Spectral gap of a quantum graph with twelve vertices and 20 wires

The wires are AD, AJ, BC, CF, EK, FH, FI, HJ, IJ of length 1; AB, AC, BE, BF, CD, CJ, DJ, EH, FG, GI, GL of length 3. The Hamiltonian is −d²/dx², with ψ continuous and outgoing slopes that add up to zero at each vertex, so λ₁ = 0. Bound the gap λ₂. How far does it rise when two vertices are merged?

Bounds are rounded outwards (lower ones down, upper ones up). Percentages and ratios come from the printed bounds.

Cutting EK or GL disconnects the graph, so rearrangement compares it only with an interval of the same length 42 (Nicaise): λ₂ ≥ π²/1764 ≥ 0.00559.

From above, take ψ linear on each wire, with A = −2, B = −2, C = −1, D = −2, E = −3, F = 0, G = 7, H = −1, I = 1, J = −1, K = −3, L = 11.

wire | ℓ | ∫ψ′² | ∫ψ | ∫ψ²
AB | 3 | 0 | −6 | 12
AC | 3 | 1/3 | −9/2 | 7
AD | 1 | 0 | −2 | 4
AJ | 1 | 1 | −3/2 | 7/3
BC | 1 | 1 | −3/2 | 7/3
BE | 3 | 1/3 | −15/2 | 19
BF | 3 | 4/3 | −3 | 4
CD | 3 | 1/3 | −9/2 | 7
CF | 1 | 1 | −1/2 | 1/3
CJ | 3 | 0 | −3 | 3
DJ | 3 | 1/3 | −9/2 | 7
EH | 3 | 4/3 | −6 | 13
EK | 1 | 0 | −3 | 9
FG | 3 | 49/3 | 21/2 | 49
FH | 1 | 1 | −1/2 | 1/3
FI | 1 | 1 | 1/2 | 1/3
GI | 3 | 12 | 12 | 57
GL | 3 | 16/3 | 27 | 247
HJ | 1 | 0 | −1 | 1
IJ | 1 | 4 | 0 | 1/3
all | 42 | 140/3 | 1 | 445

With its mean removed, λ₂ ≤ (140/3)/(445 − 1²/42) = 1960/18689 ≤ 0.1049.

On all such functions, ∫ψ′² − 0.102∫ψ² has the diagonal (2.395, 1.66, 2.626, 1.429, 1.429, 3.361, 0.694, 2.163, 2.163, 3.361, 0.966, 0.2313) and the off-diagonals −1.017 for ℓ = 1 and −0.3843 for ℓ = 3. Of its pivots 2.39, 1.60, 1.84, 0.745, 1.28, 1.95, 0.618, 1.32, 0.596, −19.2, 0.267, 0.0020, one is negative, so these functions' gap exceeds 0.102. The rest of a general ψ vanishes at the vertices, adds its energy without a cross term, and costs at least π²/9. By Cauchy–Schwarz, 1/λ₂ ≤ 1/0.102 + 9/π², so λ₂ ≥ 0.09332. Dividing the wires into equal elements, the same two arguments give:

length | nodes | lower | upper | width/upper | time
1 | 34 | 0.09559 | 0.09653 | 0.97% | 2 ms
1/2 | 76 | 0.09571 | 0.09596 | 0.26% | 4 ms
1/4 | 160 | 0.095749 | 0.095808 | 0.062% | 10 ms
1/8 | 328 | 0.095757 | 0.095773 | 0.017% | 90 ms

On a wire of length ℓ, a solution of energy k² is fixed by its end values, which allows an exact count. The number of levels below k² is Σ⌊kℓ/π⌋ plus the number of negative Gaussian pivots of the vertex matrix with diagonal Σ cot kℓ and off-diagonals −1/sin kℓ.

Here every kℓ is below π, so only the pivots count.

k | pivots, A to L | count
0.30945 | 7.75, 5.17, 5.95, 2.41, 4.13, 6.32, 2.00, 4.27, 1.94, −61.4, 0.879, 1.1×10⁻⁵ | 1
0.30946 | 7.75, 5.17, 5.95, 2.41, 4.13, 6.31, 2.00, 4.27, 1.94, −61.5, 0.879, −6.9×10⁻⁵ | 2

The count alone gives 0.0957593 ≤ λ₂ ≤ 0.0957655, and its lower bound is 17 times the first one.

Merging is one constraint, so the new gap lies between λ₂ and λ₃. The same count gives λ₃ ≤ 0.1801, and is repeated for eight of the 66 pairs, starting where the trial ψ differs most.

merged | trial ψ at its vertices | new λ₂ ≥ | new λ₂ ≤ | change of midpoint
E with L | −3, 11 | 0.15696 | 0.15697 | +64%
E with G | −3, 7 | 0.13892 | 0.13893 | +45%
F with G | 0, 7 | 0.17176 | 0.17177 | +79%
F with K | 0, −3 | 0.10062 | 0.10063 | +5.1%
H with I | −1, 1 | 0.10197 | 0.10198 | +6.5%
B with C | −2, −1 | 0.096587 | 0.096589 | +0.86%
D with J | −2, −1 | 0.097332 | 0.097333 | +1.6%
C with J | −1, −1 | 0.096265 | 0.096266 | +0.53%

Among these, the largest rise is 79%, for F with G.